Quantum Max Cut on a graph with 7 vertices and 8 edges

On 7 qubits, hᵢⱼ = (1 − SWAPᵢⱼ)/2 projects on a singlet. Bound the top eigenvalue λ of Σ hᵢⱼ over the 8 edges 1–2, 2–3, 2–4, 2–5, 4–5, 5–6, 5–7, 6–7.

Bounds are rounded outwards (lower ones down, upper ones up). Percentages come from the printed bounds, and the share of λ that the matching achieves is rounded down.

Any state's score bounds λ from below. A maximum cut, {1,3,4,6,7} | {2,5}, misses 2–5, 6–7, and scores 6/2 as a product state. Singlets on the matching 1–2, 4–5, 6–7 leave 1/4 on the other edges, and score 3 + 5/4 = 4.25.

From above, a star of d edges has Σh ≤ (d+1)/2, so the positive parts of 2⟨h⟩ − 1 form a fractional matching. Its dual, yᵢ + yⱼ ≥ 1 with y = 1 on {2,5,7} (0 elsewhere), gives λ ≤ (8 + 3)/2 = 5.5.

Squares of Hermitian operators are nonnegative, and expand by h² = h and {hᵢⱼ, hᵢₖ} = (hᵢⱼ + hᵢₖ − hⱼₖ)/2.
  (3 − 2(h₁₂ + h₂₃))² = 9 − 6(h₁₂ + h₂₃) − 2h₁₃, weight 1
  (3 − 2(h₂₄ + h₂₅ + h₄₅))² = 9 − 6(h₂₄ + h₂₅ + h₄₅), weight 1
  (3 − 2(h₅₆ + h₅₇ + h₆₇))² = 9 − 6(h₅₆ + h₅₇ + h₆₇), weight 1
The weighted sum is ≥ 0, with constant 9 + 9 + 9 = 27. Dropping non-edges, each coefficient of −h should reach 6:
  1–2, 2–3: 6
  2–4: 6
  2–5: 6
  4–5: 6
  5–6, 5–7: 6
  6–7: 6
So λ ≤ 27/6 = 4.5.

An eigenstate of total spin 1/2 attains this, so λ = 4.5 exactly, and the stars are 22% off. At level k of a hierarchy, a semidefinite program finds the best sum of squares of degree-k polynomials in Paulis or swaps:
  Pauli level 1 (12 moments): λ ≤ 5.7501, 28% off
  swap level 1 (53 moments): λ ≤ 4.50001, <0.001% off

Total spin 7/2 scores 0. For each lower total spin S, the top eigenvalue, and its bound from swap level 1 with ⟨hS²⟩ = S(S+1)⟨h⟩ imposed:
  S = 5/2, irrep [6,1], dimension 7 − 1 = 6: x/2 ≈ 2.725, where x² − 6x + 3 = 0; bound 2.725
  S = 3/2, irrep [5,2], dimension 21 − 7 = 14: x/2 ≈ 4.135, where x⁴ − 18x³ + 108x² − 248x + 168 = 0; bound 4.171
  S = 1/2, irrep [4,3], dimension 35 − 21 = 14: 4.5; bound 4.501
Only S = 1/2 has a bound reaching λ.

By the printed squares alone, the matching achieves 4.25/4.5 ≥ 94.4% of λ.